Raising a lower bound a few operators at a time: two N–H σ bonds of the cation [NH3+]COC=S

The cation C₂H₆NOS⁺ (SMILES [NH3+]COC=S, with its heavy atoms numbered from the left). Bond lengths in Å: N–H7 1.03; N–H8 1.11. We keep 4 electrons in 4 localized RHF/6-31G orbitals, and freeze the other 44. Filled in the mean field: 1 = σ(N–H7), 2 = σ(N–H8). Empty: 3 = σ*(N–H8), 4 = σ*(N–H7).

Let a_p and b_p remove an up and a down electron from orbital p, and E_pq = a_p†a_q + b_p†b_q. Then H = Σ h_pq E_pq + ½ Σ (pq|rs) (E_pq E_rs − δ_qr E_ps) is defined by these rounded integrals, with h_pq = h_qp and (pq|rs) = (qp|rs) = (rs|pq). Any others are set to zero. That can drop small repulsion integrals, apart from their mean field, which we add to h. With that and the rounding, this H is only a model of the active space. Energies are in millihartree.
h11 = −2867, h22 = −2749, h33 = −1632, h44 = −1779, h12 = −169, h13 = −54, h14 = −283, h23 = −283, h24 = −37, h34 = −16
(11|11) = 765, (11|22) = 510, (11|33) = 420, (11|44) = 672, (22|22) = 734, (22|33) = 628, (22|44) = 457, (33|33) = 638, (33|44) = 380, (44|44) = 666
(12|12) = 32, (13|13) = 18, (14|14) = 168, (23|23) = 157, (24|24) = 21, (34|34) = 13
(11|12) = 19, (11|13) = 12, (11|14) = 55, (11|23) = 123, (11|24) = 21, (11|34) = −2, (22|12) = 34, (22|13) = 24, (22|14) = 125, (22|23) = 58, (22|24) = 4, (22|34) = −3, (33|12) = 22, (33|13) = 18, (33|14) = 96, (33|23) = −38, (33|34) = −4, (44|12) = 8, (44|13) = 7, (44|14) = −11, (44|23) = 107, (44|24) = 17, (44|34) = −6
(12|13) = 22, (12|14) = 10, (12|23) = 5, (12|24) = 21, (12|34) = 16, (13|14) = 3, (13|24) = 15, (13|34) = 13, (14|23) = 54, (14|24) = −9, (14|34) = −3, (23|34) = −4, (24|34) = 15

E₀ is the lowest energy of this finite-basis H for N↑ = 2 up and N↓ = 2 down electrons. Write u_p = a_p†a_p and d_p = b_p†b_p for the occupations. ⟨H⟩ is linear in the moments, the expectation values of normal-ordered products, which make up the reduced density matrices (RDMs). As H is real, we can take the state to be real, so that a product and its adjoint have the same moment. We also average every state over exchanging up and down, so that ⟨d1⟩ = ⟨u1⟩ and so on. Minimizing ⟨H⟩ over all values of the moments that meet a chosen set of necessary conditions is a semidefinite program, and gives a lower bound (the variational 2-RDM method, or bootstrap).

The N-representability conditions that we impose are:
- Sum rules: ⟨(N↑ − 2)X⟩ = ⟨(N↓ − 2)X⟩ = 0, where X is 1, a_p†a_q or b_p†b_q.
- Products of occupations have the moments of some probability distribution over determinants. Any other moment has the box bounds ±0.5.
- The square O†O has ⟨O†O⟩ ≥ 0 for every real combination O of the operators in a chosen basis, so that their moment matrix ⟨A†B⟩ is positive semidefinite. It has a block for each way of changing N↑ and N↓, up to exchanging them: a†a (with b†b and 1), a†b, aa, ba, a†a†, a†b†, a and a†. Complete blocks give the P (pair), Q (hole pair) and G (particle–hole) conditions.

This H is small enough to diagonalize, so we do that first. To make a trial state, we take the main kets of the exact lowest state, and optimize and round their amplitudes. This trial state, which we don't normalize, gives an upper bound. In its kets, pq creates the singlet pair a_p†b_q† + a_q†b_p†, and pp creates a_p†b_p†.
ψ = 500|11 22⟩ − 44|22 44⟩ − 43|11 33⟩ + 6|12 34⟩ − 6|14 23⟩ − 5|11 44⟩ − 5|12 44⟩ − 4|11 23⟩ + 4|33 44⟩ − 3|14 22⟩ − 3|22 33⟩
Its energy is U ≈ −7789.610, and its correlation energy, counted from its first ket, is 33. The orbitals hold 1.98, 1.98, 0.02 and 0.02 electrons. By the gap we mean U minus the lower bound, and by a gain or loss a rise or fall of the lower bound. We also solve with complete blocks beforehand, and use that bound and E₀ to judge our progress and decide when to stop.

We start with the operators that act only within orbitals {1, 4} or {2, 3}:
Complete blocks: a, a†
Block a†a: 1, u1, a1†a4, u2, a2†a3, a3†a2, u3, a4†a1, u4, d1, b1†b4, d2, b2†b3, b3†b2, d3, b4†b1, d4
Block a†b: a1†b1, a1†b4, a2†b2, a2†b3, a3†b2, a3†b3, a4†b1, a4†b4
Block aa: a4a1, a3a2
Block ba: b1a1, b4a1, b2a2, b3a2, b2a3, b3a3, b1a4, b4a4
Block a†a†: a1†a4†, a2†a3†
Block a†b†: a1†b1†, a1†b4†, a2†b2†, a2†b3†, a3†b2†, a3†b3†, a4†b1†, a4†b4†
The bound is then −8163.

At each step we look for single operators or small groups that would rule out the current minimizer, and shortlist them, mainly by cheap estimates that use ψ. We try each candidate by solving again, and keep the one that raises the bound most per operator. Those that we show or work through are picked afterwards: the winner, and a sample that favours large gains and violations. Choices are made before rounding, and ties or very near ties are broken arbitrarily. Gains, losses and computed bounds follow from the rounded gaps, so a very small gain or loss shows as zero. Moments, matrix entries, weights and other diagnostics are each rounded from unrounded values, so they can disagree in the last digits, or show as zero when small. Numbers are computed in floating point unless they are called proved. Proved bounds are rounded outwards, and the windows between them come from the printed numbers, as do percentages. By the minimizer we mean the optimal moments, taken near their analytic centre if they aren't unique.

In tables, O combines the new operators, and perhaps some already in the basis, so that its square has a negative average at the minimizer.

Steps 1 and 2, showing only what we keep:
step | gap | add | O | ⟨O†O⟩ | in ψ | gain
1 | 373 | a2†a1 | a2†a1 − 0.7 u4 + 0.7 b1†b4 | −1.4 | 0.01 | 159
2 | 214.2 | a2†a4 | a2†a4 − 0.7 b1†b4 + 0.7 d4 | −1.4 | 0.01 | 108.5

The dual solution is a certificate: it writes ⟨H⟩ as the bound plus nonnegative terms, such as weighted squares. A term's slack is its value in ψ, so the slacks add up to the gap and show where the bound, or ψ, falls short. In a tight certificate, an operator's square can therefore have a large weight only if the operator nearly annihilates ψ. A certificate's split into squares isn't unique, so squares that we quote in different places can come from different splits.

Step 3. The gap is 105.7. We try 49 candidates, and show 7.
Slack in each block or other part of the certificate, leaving out any that rounds to zero: box bounds 96, a†a 6, a†b 1, ba 1, a†b† 1, a 1.
Terms with most slack, taking at most one from each block: 42(0.5 − ⟨d4a1†a3⟩) has 21; 26(0.5 + ⟨d2a1†a3⟩) has 13; 22(0.5 − ⟨d1a1†a3⟩) has 11.
The off-diagonal moments that lower the minimizer's energy most, relative to ψ, are ⟨d2a1†a3⟩ = −0.5 (0.00 in ψ; coefficient 96 in ⟨H⟩, counting every term with this moment), ⟨d3a1†a3⟩ = −0.5 (0.00 in ψ; coefficient 72 in ⟨H⟩), ⟨d4a3†a4⟩ = 0.5 (0.00 in ψ; coefficient −24 in ⟨H⟩) and ⟨a2†b4†b3a3⟩ = 0.5 (0.00 in ψ; coefficient −16 in ⟨H⟩).
add | O | ⟨O†O⟩ | in ψ | gain
a1†a3 | a1†a3 + b1†b4 | −1.0 | 0.01 | 59.2
a3†a4 | a3†a4 − b1†b4 | −1.0 | 0.02 | 40.4
b1†b3 | a1†a4 + b1†b3 | −1.0 | 0.01 | 58.3
b3†b4 | a1†a4 − b3†b4 | −1.0 | 0.02 | 40.6
a1†b2 | a1†b2 − 0.4 a3†b2 | −0.24 | 0.17 | 20.5
a3†b4 | a1†b1 − a3†b4 | −1.0 | 0.01 | 48.5
b3a4 | b4a1 − b3a4 | −1.0 | <0.01 | 48.9
We keep a1†a3, which moves an electron from σ*(N–H8) to σ(N–H7). Since a1†a3 takes an electron from the nearly empty σ*(N–H8), it nearly annihilates ψ, and its square averages to only 0.0004 there. The new certificate has a1†a3 in the square of a2†a4 + 0.86 u4 − 0.5 a1†a3 − 0.98 + …, with weight 229.

Step 4. The gap is 46.5. We try 43 candidates, and show 12.
(a) The minimizer has ⟨a1†b4†b3a4⟩ = 0.5 (0.00 in ψ; coefficient −12 in ⟨H⟩), ⟨u1d4⟩ = 0.00 and ⟨u3d4⟩ = 0.01. For O = b4a1 − b3a4,
⟨O†O⟩ = ⟨u1d4⟩ + ⟨u3d4⟩ − 2⟨a1†b4†b3a4⟩ = 0.00 + 0.01 − 1.00 = −0.99, against less than 0.01 in ψ.
Adding b3a4 would constrain ⟨a2†b3†b4a3⟩, ⟨a1†b4†b3a4⟩ and ⟨d4a3†a4⟩, whose box-bound terms have slack 8.0 + 6.0 + 4.0 = 18.0. It gains 22.0.
(b) The minimizer has ⟨u4⟩ = 0.01, ⟨u1u4⟩ = 0 and ⟨u3u4⟩ = 0.01. For O = a1†a4 − b3†b4,
⟨O†O⟩ = [⟨u4⟩ − ⟨u1u4⟩] + [⟨u4⟩ − ⟨u3u4⟩] − 2⟨a1†b4†b3a4⟩ = 0.01 + 0.00 − 1.00 = −0.99, against 0.02 in ψ.
Adding b3†b4 would constrain ⟨a2†b4†b3a3⟩, ⟨a2†b3†b4a3⟩, ⟨a1†b3†b4a4⟩, ⟨a1†b4†b3a4⟩ and 3 more, whose box-bound terms have slack 8.0 + 8.0 + 6.0 + 6.0 + 10.0 = 38.0. It gains 39.5.
(c) The minimizer has ⟨d2a3†a4⟩ = −0.5 (0.00 in ψ; coefficient −12 in ⟨H⟩), ⟨u2⟩ = 0.99, ⟨u3⟩ = 0.01, ⟨u2d3⟩ = 0.00, ⟨u2d4⟩ = 0.01 and ⟨a3†a4⟩ = 0.00. For O = a3†b2† + a4†b2†,
⟨O†O⟩ = [1 − ⟨u2⟩ − ⟨u3⟩ + ⟨u2d3⟩] + [1 − ⟨u2⟩ − ⟨u4⟩ + ⟨u2d4⟩] + 2[⟨d2a3†a4⟩ − ⟨a3†a4⟩] = 0.00 + 0.01 − 1.00 = −0.99, against 0.01 in ψ.
Adding a4†b2† would constrain ⟨a2†b4†b3a3⟩ and ⟨d2a3†a4⟩, whose box-bound terms have slack 8.0 + 2.0 = 10.0. It gains 10.0.
Gains from other candidates: a3†a4 → 39.1; a4†a3 → 38.1; b4†b3 → 38.4; a3†b4 → 21.9; a4†b2 → 11.5; b4a2 → 11.6; b2a4 → 11.6; a1†b3† → 11.2; a3†b1† → 11.2.
We keep b3†b4, which moves an electron from σ*(N–H7) to σ*(N–H8). Since b3†b4 takes an electron from the nearly empty σ*(N–H7), it nearly annihilates ψ, and its square averages to only 0.0086 there. The new certificate has b3†b4 in the square of a2†a1 + 0.9 b3†b4 − 0.51 a2†a4 − 0.47 b2†b3 + …, with weight 159.

If a square averages to −v at the minimizer, forcing it up to zero should raise the bound by about kv²/2, where k is its stiffness. A new operator often gains more than that, since it allows other squares too. One extra solve gives the stiffness of every square: 1/k = gᵀ(∇²Φ)⁻¹g, where g is the gradient of that average with respect to the independent moments, and Φ = −μ Σ log det is the interior-point solver's barrier, summed over the blocks and scalar inequalities, at the central path's point with μ = gap/200. These estimates can be a poor guide, so we leave them out at steps where box bounds account for much of the gap.

Step 5. The gap is 7.04. We try 50 candidates, and show 8.
Slack by part: determinants 0.1, a†a 5.7, a†b 0.3, ba 0.3, a†b† 0.6.
(a) The minimizer has ⟨d2a1†a3⟩ = −0.050 (0.00 in ψ; coefficient 96 in ⟨H⟩), ⟨a1†b2†b4a4⟩ = 0.063 (0.01 in ψ; coefficient −36 in ⟨H⟩), ⟨u1d2⟩ = 0.98, ⟨u2d3⟩ = 0.0006, ⟨u4d4⟩ = 0.011 and ⟨a2†b3†b4a4⟩ = 0.0002. For O = b2a3 − 0.4 b4a4 + 0.1 b2a1,
⟨O†O⟩ = ⟨u2d3⟩ + 0.16⟨u4d4⟩ + 0.01⟨u1d2⟩ − 0.8⟨a2†b3†b4a4⟩ + 0.2⟨d2a1†a3⟩ − 0.08⟨a1†b2†b4a4⟩ = 0.0006 + 0.0018 + 0.0098 − 0.0002 − 0.0100 − 0.0050 = −0.0030, against 0.011 in ψ.
Adding b2a1 would give the enlarged matrix the lowest eigenvalue −0.0066, whose eigenvector's square has stiffness 13000, which suggests a gain of 0.28. It gains 1.46.
(b) The minimizer has ⟨a1†b1†b2a2⟩ = 0.006 (0.001 in ψ; coefficient 64 in ⟨H⟩) and ⟨a1†b3†b4a2⟩ = −0.006 (−0.002 in ψ; coefficient 64 in ⟨H⟩). For A = a2†a1, B = b1†b2, C = b3†b4 and D = b3†b2,
⟨A†A⟩ = ⟨u1⟩ − ⟨u1u2⟩ = 0.0069
⟨A†B⟩ = ⟨a1†b1†b2a2⟩ = 0.0063, ⟨B†B⟩ = ⟨u2⟩ − ⟨u1u2⟩ = 0.0070
⟨A†C⟩ = ⟨a1†b3†b4a2⟩ = −0.0060, ⟨B†C⟩ = ⟨a1†a4†a3a2⟩ = 0.0001, ⟨C†C⟩ = ⟨u4⟩ − ⟨u3u4⟩ = 0.007
⟨A†D⟩ = ⟨a1†b3†b2a2⟩ = −0.001, ⟨B†D⟩ = −⟨u2a1†a3⟩ = 0.050, ⟨C†D⟩ = ⟨a2†a4⟩ − ⟨u3a2†a4⟩ = −0.007, ⟨D†D⟩ = ⟨u2⟩ − ⟨u2u3⟩ = 0.99
So O = A − 0.9B + 0.6C + 0.05D has ⟨O†O⟩ = −0.0061, against 0.016 in ψ.
Adding b1†b2 would give eigenvalue −0.0068 and stiffness 4300, so we expect 0.10. It gains 2.69.
Gains from other candidates: a4†b2 → 1.36; a4†b3 → 0.02; a4a2 → 1.38; a1†a3† → 1.38; a2†a4† → 0.04; a1†b2† → 0.43.
We keep b1†b2, which moves an electron from σ(N–H8) to σ(N–H7). The new certificate has b1†b2 in the square of d1 + 0.9 d4 − 0.53 b1†b2 − 1.64 + …, with weight 549.

Step 6. The gap is 4.35. We try 50 candidates, and show 11.
Slack by part: a†a 3.34, a†b 0.59, aa 0.02, ba 0.07, a†a† 0.01, a†b† 0.32.
(a) The minimizer has ⟨a1†b3†b4a2⟩ = −0.006 (−0.002 in ψ; coefficient 64 in ⟨H⟩) and ⟨a3†b3†b4a4⟩ = 0.006 (0.001 in ψ; coefficient 26 in ⟨H⟩). For A = a4†a3, B = b1†b2, C = b3†b4 and D = a2†a1,
⟨A†A⟩ = ⟨u3⟩ − ⟨u3u4⟩ = 0.0085
⟨A†B⟩ = ⟨a1†b3†b4a2⟩ = −0.0062, ⟨B†B⟩ = ⟨u2⟩ − ⟨u1u2⟩ = 0.0089
⟨A†C⟩ = ⟨a3†b3†b4a4⟩ = 0.0058, ⟨B†C⟩ = ⟨a1†a4†a3a2⟩ = 0.0002, ⟨C†C⟩ = ⟨u4⟩ − ⟨u3u4⟩ = 0.0093
⟨A†D⟩ = ⟨a1†a4†a3a2⟩ = 0.0002, ⟨B†D⟩ = ⟨a1†b1†b2a2⟩ = 0.0055, ⟨C†D⟩ = ⟨a1†b3†b4a2⟩ = −0.0062, ⟨D†D⟩ = ⟨u1⟩ − ⟨u1u2⟩ = 0.009
So O = A + B − C − 0.9D has ⟨O†O⟩ = −0.012, against 0.020 in ψ.
Adding a4†a3 would give eigenvalue −0.0057 and stiffness 2800, so we expect 0.05. It gains 1.09.
(b) The minimizer has ⟨a1†b2†b4a4⟩ = 0.030 (0.010 in ψ; coefficient −36 in ⟨H⟩) and ⟨d1a1†a2⟩ = 0.0013 (0.0001 in ψ; coefficient 76 in ⟨H⟩). For A = a2†b1†, B = a1†b1† and C = a4†b4†,
⟨A†A⟩ = 1 − ⟨u1⟩ − ⟨u2⟩ + ⟨u1d2⟩ = 0.0011
⟨A†B⟩ = −⟨a1†a2⟩ + ⟨d1a1†a2⟩ = −0.0013, ⟨B†B⟩ = 1 − 2⟨u1⟩ + ⟨u1d1⟩ = 0.0095
⟨A†C⟩ = ⟨a1†b2†b4a4⟩ = 0.0300, ⟨B†C⟩ = ⟨a1†b1†b4a4⟩ = −0.091, ⟨C†C⟩ = 1 − 2⟨u4⟩ + ⟨u4d4⟩ = 0.99
So O = A − 0.7B − 0.1C has ⟨O†O⟩ = −0.0013, against 0.0016 in ψ.
Adding a2†b1† would give eigenvalue −0.0022 and stiffness 130000, so we expect 0.31. It gains 0.41.
Gains from other candidates: a1†a2 → 0.16; a1†a2, a4†a3 and b4†b3 → 1.76; a4†a2 → 0.59; b4†b2 → 0.92; b4†b3 → 0.92; a2†b4 → 0.06; a4†b2 → 0.42; b1a2 → 0.14; a1†b2† and a2†b1† → 0.47.
We keep a4†a3, which moves an electron from σ*(N–H8) to σ*(N–H7). The new certificate has a4†a3 in the square of d1 + 0.97 d4 − 0.3 a4†a3 − 1.73 + …, with weight 399.

Step 7. The gap is 3.26. We try 46 candidates, and show 6.
Off the diagonal, the energy is lowered most by ⟨a1†b2†b3a4⟩ = −0.035 (−0.024 in ψ; coefficient 216 in ⟨H⟩), ⟨a1†a2⟩ = 0.0032 (0.0010 in ψ; coefficient −676 in ⟨H⟩) and ⟨a1†b1†b4a4⟩ = −0.091 (−0.087 in ψ; coefficient 336 in ⟨H⟩).
add | lowest eigenvector of the enlarged matrix | eigenvalue −v | eigenvector's square in ψ | k | kv²/2 | gain
a1†a2 | 0.5 a4†a3 + 0.4 a1†a2 + 0.4 b1†b2 − 0.3 u1 + … | −0.0017 | 0.0026 | 150000 | 0.22 | 0.55
a1†a2, b2†b1 | 0.4 a4†a3 − 0.4 b3†b4 + 0.4 a1†a2 − 0.4 b2†b1 + … | −0.0027 | 0.0025 | 78000 | 0.28 | 0.98
a1†a2, b4†b3 | 0.5 b1†b2 + 0.5 a1†a2 + 0.5 a4†a3 + 0.4 b4†b3 + … | −0.0034 | 0.0025 | 47000 | 0.27 | 0.67
a3†a4 | 0.5 a2†a1 − 0.4 u2 − 0.4 d3 + 0.4 a3†a4 + … | −0.00090 | 0.0027 | 140000 | 0.06 | 0.20
b4†b2 | 0.6 a2†a4 − 0.6 a1†a4 + 0.5 a1†a3 + 0.05 b4†b2 + … | −0.0023 | 0.0015 | 160000 | 0.42 | 0.68
a2†b1†, a3†b4† | 0.9 a2†b1† + 0.2 a2†b2† − 0.2 a1†b1† + 0.1 a2†b3† + … | −0.0022 | 0.00061 | 100000 | 0.24 | 0.35
We keep b4†b2, which moves an electron from σ(N–H8) to σ*(N–H7).

Step 8. The gap is 2.584. We try 46 candidates, and show 7.
Slack by part: a†a 2.18, a†b 0.24, aa 0.01, ba 0.08, a†a† 0.01, a†b† 0.06.
Terms with most slack: the square of d1 + 0.96 d4 + 0.95 u4 − 1.91 + … with weight 417 has 1.3.
add | eigenvector | −v | in ψ | k | kv²/2 | gain
a1†a2 | 0.5 a4†a3 + 0.4 a1†a2 − 0.4 u1 − 0.3 d4 + … | −0.0015 | 0.0027 | 91000 | 0.10 | 0.349
a1†a2, a3†a4, b2†b1 | 0.5 b2†b1 + 0.5 b3†b4 + 0.4 a2†a1 + 0.3 a3†a4 + … | −0.0035 | 0.0023 | 56000 | 0.34 | 0.822
a1†a2, b2†b1 | 0.5 a4†a3 − 0.4 b3†b4 + 0.4 a1†a2 − 0.4 b2†b1 + … | −0.0027 | 0.0024 | 55000 | 0.20 | 0.708
b3†b1 | 0.7 a1†a3 + 0.6 a2†a4 − 0.4 a2†a3 + 0.04 b3†b1 + … | −0.0013 | 0.0012 | 420000 | 0.35 | 0.303
a2†b4, a3†b1 | 0.8 a2†b4 + 0.5 a1†b4 − 0.4 a2†b3 + 0.05 a4†b4 + … | −0.0023 | 0.00032 | 47000 | 0.12 | 0.149
b2a1 | 0.7 b3a3 + 0.6 b4a4 − 0.3 b2a3 − 0.019 b2a1 + … | −0.00036 | 0.00042 | 640000 | 0.041 | 0.040
a2†b1†, a3†b4† | 0.8 a2†b1† + 0.4 a1†b1† + 0.3 a2†b2† − 0.1 a2†b3† + … | −0.0017 | 0.00028 | 94000 | 0.14 | 0.061
We keep a1†a2 and b2†b1. The new certificate has a1†a2 in the square of u1 + 0.93 u4 − 0.35 a1†a2 − 1.74 + …, with weight 488.

Step 9. The gap is 1.876. We try 43 candidates, and show 8.
Terms with most slack: the square of u1 + 0.98 d4 + 0.97 u4 − 1.92 + … with weight 422 has 0.72; the square of a1†b4 + 0.69 a4†b4 − 0.68 a2†b3 − 0.56 a3†b3 + … with weight 211 has 0.22.
add | eigenvector | −v | in ψ | k | kv²/2 | gain
b1†b3 | 0.6 b1†b3 + 0.6 a1†a3 + 0.5 a2†a4 + 0.2 b1†b4 + … | −0.00059 | 0.00032 | 430000 | 0.075 | 0.115
b2†b4 | 0.6 a1†a3 + 0.6 b2†b4 + 0.4 a2†a4 + 0.1 b2†b3 + … | −0.00070 | 0.00025 | 420000 | 0.10 | 0.147
b3†b1 | 0.7 a2†a4 + 0.7 a1†a3 + 0.2 d3 + 0.03 b3†b1 + … | −0.00075 | 0.00068 | 480000 | 0.14 | 0.158
a1†b3 | 0.7 a1†b3 + 0.7 a2†b3 + 0.2 a1†b4 + 0.1 a3†b3 + … | −0.0012 | 0.00030 | 100000 | 0.072 | 0.088
a2†b1 | 0.8 a2†b2 + 0.5 a1†b1 − 0.2 a2†b1 + 0.1 a3†b3 + … | −0.00035 | 0.00055 | 730000 | 0.045 | 0.063
b3a4 | 0.7 b3a4 + 0.5 b4a4 + 0.4 b3a3 − 0.3 b2a3 + … | −0.00084 | 0.00023 | 230000 | 0.081 | 0.072
a1†b2† | 0.7 a1†b2† + 0.5 a2†b2† + 0.5 a1†b1† + 0.1 a4†b1† + … | −0.0016 | 0.00041 | 110000 | 0.14 | 0.086
a2†b1† | 0.7 a2†b1† + 0.5 a2†b2† + 0.5 a1†b1† + 0.1 a1†b4† + … | −0.0016 | 0.00041 | 110000 | 0.14 | 0.086
We keep b3†b1, which moves an electron from σ(N–H7) to σ*(N–H8).

Step 10. The gap is 1.718. We try 42 candidates, and show 10.
add | eigenvector | −v | in ψ | k | kv²/2 | gain
a3†a4, b4†b3 | 0.4 b2†b1 + 0.4 a2†a1 − 0.4 a4†a3 − 0.4 b4†b3 + … | −0.0015 | 0.0019 | 110000 | 0.12 | 0.278
a4†a2 | 0.7 a1†a3 + 0.5 b1†b4 + 0.4 a2†a4 − 0.013 a4†a2 + … | −0.00014 | 0.00045 | 580000 | 0.006 | 0.027
b1†b3 | 0.6 a2†a4 + 0.5 b1†b3 + 0.5 a1†a3 + 0.2 b1†b4 + … | −0.00046 | 0.00035 | 420000 | 0.044 | 0.086
a1†b3 | 0.7 a2†b3 + 0.6 a1†b3 + 0.2 a1†b4 + 0.1 a3†b3 + … | −0.0012 | 0.00028 | 100000 | 0.072 | 0.093
a2†b4 | 0.7 a1†b4 + 0.6 a2†b4 + 0.3 a2†b3 + 0.2 a3†b3 + … | −0.0011 | 0.00032 | 75000 | 0.045 | 0.081
a4†b2 | 0.9 a1†b4 + 0.4 a2†b3 + 0.1 a2†b2 + 0.009 a4†b2 + … | −0.000073 | 0.00012 | 5600000 | 0.015 | 0.023
b4a3 | 0.6 b4a3 + 0.6 b4a4 + 0.5 b3a3 − 0.2 b3a2 + … | −0.00067 | 0.00015 | 210000 | 0.047 | 0.058
b3a4 | 0.6 b3a4 + 0.6 b4a4 + 0.5 b3a3 − 0.2 b2a3 + … | −0.00067 | 0.00015 | 210000 | 0.047 | 0.058
a1†b2† | 0.7 a1†b2† + 0.5 a2†b2† + 0.5 a1†b1† + 0.1 a3†b2† + … | −0.0015 | 0.00037 | 93000 | 0.10 | 0.089
a2†b1† | 0.7 a2†b1† + 0.5 a2†b2† + 0.5 a1†b1† + 0.1 a2†b3† + … | −0.0015 | 0.00037 | 93000 | 0.10 | 0.089
We keep a3†a4 and b4†b3.

Step 11. The gap is 1.440. We try 38 candidates, and show 11.
(a) The minimizer has ⟨d2a1†a2⟩ = −0.0006 (0.0009 in ψ; coefficient 136 in ⟨H⟩). For A = a2†b1†, B = a2†b2† and C = a3†b3†,
⟨A†A⟩ = 1 − ⟨u1⟩ − ⟨u2⟩ + ⟨u1d2⟩ = 0.0002
⟨A†B⟩ = −⟨a1†a2⟩ + ⟨d2a1†a2⟩ = −0.0019, ⟨B†B⟩ = 1 − 2⟨u2⟩ + ⟨u2d2⟩ = 0.0080
⟨A†C⟩ = ⟨a1†b2†b3a3⟩ = 0.003, ⟨B†C⟩ = ⟨a2†b2†b3a3⟩ = −0.086, ⟨C†C⟩ = 1 − 2⟨u3⟩ + ⟨u3d3⟩ = 0.99
So O = A + 0.9B + 0.08C has ⟨O†O⟩ = −0.0023, against 0.00077 in ψ.
Adding a2†b1† would give eigenvalue −0.0019 and stiffness 91000, so we expect 0.16. It gains 0.110.
(b) The minimizer has ⟨a1†b4†b2a3⟩ = −0.0008 (−0.0002 in ψ; coefficient 60 in ⟨H⟩) and ⟨a2†b4†b2a4⟩ = −0.0007 (−0.0003 in ψ; coefficient 42 in ⟨H⟩). For A = b2†b4, B = a1†a3, C = a2†a4 and D = b4†b2,
⟨A†A⟩ = ⟨u4⟩ − ⟨u2u4⟩ = 0.00090
⟨A†B⟩ = ⟨a1†b4†b2a3⟩ = −0.00082, ⟨B†B⟩ = ⟨u3⟩ − ⟨u1u3⟩ = 0.0008
⟨A†C⟩ = ⟨a2†b4†b2a4⟩ = −0.00074, ⟨B†C⟩ = −⟨a1†a4†a3a2⟩ = 0.00008, ⟨C†C⟩ = ⟨u4⟩ − ⟨u2u4⟩ = 0.0009
⟨A†D⟩ = 0, ⟨B†D⟩ = ⟨a1†b2†b4a3⟩ = −0.016, ⟨C†D⟩ = ⟨a2†b2†b4a4⟩ = −0.016, ⟨D†D⟩ = ⟨u2⟩ − ⟨u2u4⟩ = 0.98
So O = A + 0.9B + 0.8C + 0.03D has ⟨O†O⟩ = −0.0012, against 0.00045 in ψ.
Adding b2†b4 would give eigenvalue −0.00062 and stiffness 540000, so we expect 0.10. It gains 0.138.
Gains from other candidates: b1†b3 → 0.129; a1†b3 → 0.077; a2†b1 → 0.070; b2a1 → 0.013; b1a2 → 0.013; b1a3 → 0.047; b2a4 → 0.044; a1†b2† → 0.110; a2†b4† → 0.031.
We keep b2†b4, which moves an electron from σ*(N–H7) to σ(N–H8).

With 13 operators added, the bound is −7790.912 and the gap is 1.302. We stop here, because little is left to gain in this way.

To judge what completing one block would gain, we can add up kv²/2 over the negative eigenvectors that it would have at the last minimizer:
block | lowest eigenvalue | Σ kv²/2 | gain
a†a | −0.00038 | 0.10 | 0.089
a†b | −0.0016 | 0.19 | 0.165
aa | −0.000041 | 0.005 | 0.010
ba | −0.0010 | 0.056 | 0.131
a†a† | −0.000041 | 0.005 | 0.010
a†b† | −0.0028 | 0.19 | 0.122
Completing every block, which gives all of P, Q and G, would leave a gap of 1.016. Adding the T1 and T2 conditions as well, ⟨O†O + OO†⟩ ≥ 0 for every cubic O, would leave 0.117.

To see which of the first 10 choices still matter, we take each out of the final basis in turn:
operators | gain when added | loss if removed now
a2†a1 | 159 | 0.224
a2†a4 | 108.5 | 0.115
a1†a3 | 59.2 | 4.67
b3†b4 | 39.5 | 0.205
b1†b2 | 2.69 | 0.329
a4†a3 | 1.09 | 0.190
b4†b2 | 0.68 | 0.372
a1†a2, b2†b1 | 0.708 | 0.550
b3†b1 | 0.158 | 0.077
a3†a4, b4†b3 | 0.278 | 0.335

The sum-of-squares certificate for the conditions that we chose, rounded to rational numbers and verified in exact arithmetic, proves E₀ ≥ −7790.912. These are some of its main squares:
weight | operator | slack
1292 | a1†a4 + 0.25 a2†a3 − 0.24 u1 + 0.23 + … | 0.15
681 | b2†b3 + 0.61 d1 + 0.59 d4 − 0.92 + … | 0.18
512 | a2†b3 + 0.24 a3†b3 + 0.17 a1†b4 − 0.09 a3†b2 + … | 0.04
337 | d1 + 0.95 d4 + 0.48 u4 − 1.4 + … | 0.36
159 | u1 + 0.73 u4 − 0.36 a1†a2 − 0.97 + … | 0.13
138 | a1†b1† + 0.84 a2†b2† + 0.18 a2†b3† + 0.18 a3†b2† + … | 0.02
To see why d1 and the constant go together, note that d1|11 22⟩ = |11 22⟩. So this ket of ψ is annihilated by d1 − 1. Its square averages to 0.009 in ψ, against 1.0 for d1 alone.
Note that a2†b3|11 33⟩ = −a3†b2|11 22⟩. These kets have amplitudes −43 and 500 in ψ, so they cancel in a2†b3 − 0.086 a3†b2. Its square averages to 0.00014 in ψ, against 0.0075 for a2†b3 alone.
Note that u1|11 22⟩ = |11 22⟩. So this ket of ψ is annihilated by u1 − 1. Its square averages to 0.009 in ψ, against 1.0 for u1 alone.

With the trial state, we have proved −7790.912 ≤ E₀ ≤ −7789.609, a window of 1.303, or 3.9% of ψ's correlation energy. Our earlier diagonalization gave E₀ ≈ −7789.726, so the lower bound is off by 1.186 and the upper by 0.117.